Sturmian bounds for HeH₅⁶⁺ as a centred square pyramid

Nucleus 1 (charge 1) is at (0,0,0); nuclei 2–5 (charge 1) are at height z = 0, 2 from the z axis, at azimuths 0°, 90°, 180° and 270°; nucleus 6 (charge 2) is at (0,0,1.6). They are held fixed. An electron in ℝ³, at distances r₁, …, r₆ from them, has H = −½Δ − 1/r₁ − … − 1/r₅ − 2/r₆ in atomic units. We enclose its ground energy E.

Bounds are rounded outwards (lower ones down, upper ones up), and the ratios Mv/v up for E's lower bound and down for its upper one. Gaps and percentages of −E come from the printed bounds.

The point group C₄v makes the sites within {2–5} equivalent. The table gives the distances Rᵢⱼ, the potential of the other charges Zⱼ, and ⟨H⟩ (rounded up) in each nucleus's own 1s orbital. Distances, overlaps and matrices are shown rounded, but used unrounded.
site | to 1 | to 2 | to 3 | to 4 | to 5 | to 6 | Σ Zⱼ/Rᵢⱼ | 1s energy
1 | 0 | 2 | 2 | 2 | 2 | 1.6 | 3.25 | −3.50
2 | 2 | 0 | 2.83 | 4 | 2.83 | 2.56 | 2.24 | −2.68
6 | 1.6 | 2.56 | 2.56 | 2.56 | 2.56 | 0 | 2.19 | −4.18
Site 6 gives E ≤ −4.18, and merging all 7 units of charge gives E ≥ −24.5.

In the inner product of −½Δ + k²/2, k/rᵢ = Σₙ Pᵢₙ/n, where Pᵢₙ projects on the n² Sturmians of shell n about site i (hydrogen orbitals, all with exponent k). So H ≥ −k²/2 exactly when K = Σ ZᵢPᵢₙ/n is at most k (Birman–Schwinger). Past shell N, replacing 1/n by 1/(N+1) raises K and gives a lower bound on E, while replacing it by 0 gives an upper bound. As Σₙ Pᵢₙ = 1, either leaves a finite matrix.

For N = 1, K ≤ 3.5 + ½Σ ZᵢPᵢ₁, and that sum's nonzero eigenvalues are those of Mᵢⱼ = S(Rᵢⱼ)Zⱼ, with the overlap S(R) = (1+kR)e^(−kR). For a positive v, the top one lies between the least and greatest (Mv)ᵢ/vᵢ (Collatz–Wielandt). At k = 4.6, S(1.6) = 0.0053, S(2) = 0.0010 and the rest are under 0.0005. With v = 1 the greatest ratio is 2.006. So K ≤ 3.5 + 2.006/2 ≤ 4.6, and E ≥ −10.58.
For the upper bound, K ≥ Σ ZᵢPᵢ₁. At k = 2.05, S(1.6) = 0.161, S(2) = 0.085, S(2.56) = 0.033, S(2.83) = 0.021 and S(4) = 0.0025. Here are M, with its columns summed over equivalent sites, and a v:
M | 1 | 2–5 | 6 | v | Mv/v
1 | 1 | 0.338 | 0.322 | 4 | 2.050
2 | 0.085 | 1.044 | 0.066 | 1 | 2.168
6 | 0.161 | 0.131 | 2 | 12 | 2.064
So K reaches 2.050 ≥ 2.05, and E ≤ −2.10125.

More shells, with k tuned, give these bounds in interval arithmetic. Only functions invariant under C₄v are needed, as the ground state is positive.
N | functions | tail 7/(N+1) | lower | upper | gap/(−E) | time
1 | 3 | 7/2 | −10.2 | −2.1 | 189% | 20 ms
2 | 10 | 7/3 | −6.74 | −2.57 | 97% | 10 ms
3 | 22 | 7/4 | −5.36 | −3.20 | 50% | 10 ms
4 | 40 | 7/5 | −4.76 | −3.71 | 25% | 20 ms
6 | 104 | 1 | −4.43 | −4.13 | 7.0% | 30 ms
8 | 212 | 7/9 | −4.35 | −4.21 | 3.3% | 60 ms
12 | 612 | 7/13 | −4.310 | −4.264 | 1.1% | 0.3 s
16 | 1336 | 7/17 | −4.300 | −4.278 | 0.51% | 1.8 s
18 | 1850 | 7/19 | −4.298 | −4.281 | 0.40% | 3.8 s
From N = 12 to 18 the gap falls like N^−2.5. The upper bound passes site 6's −4.18 by N = 8. An uncertified Ritz calculation in 303 Gaussians gives −4.291.

A cut only misprices the weight beyond it. Here, uncertified, are the N = 18 trial state's weights ⟨Pᵢₙ⟩ in percent, the Gaussians' ⟨1/rᵢ⟩ = −∂E/∂Zᵢ, and the same derivative of the N = 2 lower bound.
site | n=1 | 2 | 3 | 4 | 5 | 6 | 7 | n>7 | ⟨1/rᵢ⟩ | at N=2
1 | 9.9 | 21.9 | 30.4 | 19.1 | 6.3 | 3.9 | 2.0 | 6.5 | 0.787 | 1.23
2 | 0.3 | 1.9 | 9.4 | 23.8 | 27.9 | 13.6 | 5.7 | 17.4 | 0.420 | 1.22
6 | 75.3 | 17.6 | 5.3 | 1.5 | 0.1 | 0.1 | <0.1 | 0.1 | 1.80 | 3.65
So ⟨−½Δ⟩ ≈ −4.291 + 0.787 + 4×0.420 + 2×1.80 ≈ 1.8. Cutting only some sites from 12 shells to 2 drops the lower bound from −4.310 to −6.212 for {2–5} (44% of −E), −4.452 for {1} (3.3%) and −4.320 for {6} (0.23%).

Changing the charge of {1}, at N = 12:
charge | E
0.25 | [−3.773, −3.719]
0.5 | [−3.944, −3.892]
0.75 | [−4.122, −4.072]
1 | [−4.310, −4.264]
1.25 | [−4.515, −4.473]
1.5 | [−4.751, −4.714]
E is concave in it, with slope −⟨1/r₁⟩. So the chords from 1 to 0.25 and 1.5 prove 0.65 ≤ ⟨1/r₁⟩ ≤ 0.974.